Magnetization steps of spins 1/2 on a hexagonal prism with all its sides capped

All 18 sites have spin s = 1/2. H = Σ J Sᵢ·Sⱼ over 42 bonds:
J = 1 on the path 1–2–…–6, the path 7–8–…–12, 1–6, 1–7, 1–13, 1–18, 2–8, 2–13, 2–14, 3–9, 3–14, 3–15, 4–10, 4–15, 4–16, 5–11, 5–16, 5–17, 6–12, 6–17, 6–18, 7–12, 7–13, 7–18, 8–13, 8–14, 9–14, 9–15, 10–15, 10–16, 11–16, 11–17, 12–17, 12–18
Bound the lowest energy E(S) of each total spin. With M the total Sᶻ, which M are provably the ground state's in H − hM?

Bounds on E(S) are rounded outwards (lower ones down, upper ones up). Gaps, steps and percentages come from the printed numbers.

The polarized state has E(9) = 42×0.25 = 10.5. A magnon Σ uᵢS⁻ᵢ lowers this by ε if εuᵢ = Σⱼ J sⱼ(uᵢ − uⱼ). Here Σⱼ J sⱼ is 2.5 on {1…12} and 2 on {13…18}, which leads to ε(ε − 1/2)²(ε − 3/2)²(ε − 2)²(ε − 5/2)²(ε − 3)⁶(ε − 7/2)²(ε − 4) = 0. The largest ε is 4. Magnons are bosons whose hard cores and SᶻSᶻ repulsion (J > 0) only raise the energy, so E(9 − k) ≥ 10.5 − 4k, and ε is the saturation field. A mode with this ε has u = 1 on {1,3,5,8,10,12} and −1 on {2,4,6,7,9,11}, and 0 elsewhere.

For S = 4, split H − 3M into solvable pieces and their symmetry images, whose minima add up to a lower bound. S(A) sums the spins on the sites A, and a ⊗ b → c gives the sizes of two spins and of their sum. M′ is a piece's own M:
  (1/6) S₁·S(2,6,7) is least at 1/2 ⊗ 3/2 → 1: (1/6)×(−5/4) = −5/24 [12 images]
  (1/3) S(1,2,13)² − M′ is least at spin 1/2: (1/3)×(3/4) − 1×(1/2) = −1/4 [12 images]
  (1/6) S(1,7,13)² − (1/2)M′ is least at spin 1/2: (1/6)×(3/4) − (1/2)×(1/2) = −1/8 [12 images]
Bonds in several pieces get their full J: 2/3 + 2×1/6 = 1 on 1–2; 2×1/3 + 2×1/6 = 1 on 1–7; 2/3 + 1/3 = 1 on 1–13 (and bonds equivalent by symmetry). The pieces' fields total 2×1 + 2×1/2 = 3 on every site. Subtract the squares' s(s+1) terms, 27/2. The sum is −12×5/24 − 12×1/4 − 12×1/8 − 27/2 = −41/2, so at M = S, E(S) ≥ −41/2 + 3S.

A moment bound minimizes ⟨H⟩ requiring only ⟨O†O⟩ ≥ 0 for spin polynomials O of a given degree, and that S² acts as S(S+1) in the moments used. From degree 2 it also uses two facts about a sector's lowest state: ⟨[H, Sᵢ·Sⱼ×Sₖ]⟩ = 0, and ⟨[O, [H, O]]⟩ ≥ 0 for O = Σ c Sᵢ·Sⱼ. At S = 4 the sizes are 13 (<0.1 s) and 462 (2 s) moments. Certified bounds on E(S), with the pieces retuned for each S:
S | multiplets | magnons ≥ | pieces ≥ | degree 1 ≥ | degree 2 ≥ | trial ≤
8 | 17 | 6.500 | 6.500 | −5.099 | 6.499 | 6.500
7 | 135 | 2.500 | 2.500 | −8.231 | 2.674 | 2.778
6 | 663 | −1.500 | −1.500 | −10.863 | −0.707 | −0.495
5 | 2244 | −5.500 | −5.000 | −12.994 | −3.545 | −3.283
4 | 5508 | −9.500 | −8.500 | −14.623 | −5.842 | −5.544
3 | 9996 | −13.500 | −11.500 | −15.751 | −7.587 | −7.359
2 | 13,260 | −17.500 | −11.500 | −16.372 | −8.650 | −8.165
1 | 11,934 | −21.500 | −11.500 | −16.475 | −9.189 | −8.715
0 | 4862 | −25.500 | −11.500 | −16.201 | −9.343 | −8.923

Relative to the spectrum's width, about 10.5 + 8.923 = 19.423, the worst gaps to the trial energies are 85% for magnons (at S = 0), 21% for pieces (at S = 3), 60% for degree 1 (at S = 8) and 2.5% for degree 2 (at S = 2).

M = S is lowest wherever its trial energy − hS is below the lower bound − hS′ of every other spin S′. That proves these steps below saturation:
  M = 3 between h = −7.359 + 8.65 = 1.291 and −5.842 + 7.359 = 1.517
  M = 5 between h = −3.283 + 5.842 = 2.559 and −0.707 + 3.283 = 2.576
  M = 6 between h = −0.495 + 3.545 = 3.05 and 2.674 + 0.495 = 3.169
  M = 7 between h = 2.778 + 0.707 = 3.485 and 6.5 − 2.778 = 3.722
  M = 8 between h = 6.5 − 2.674 = 3.826 and 10.5 − 6.5 = 4
The widest of these, at 7/9 of the full M, spans 5.9% of the saturation field. The table leaves M = 0, 1, 2 and 4 undecided.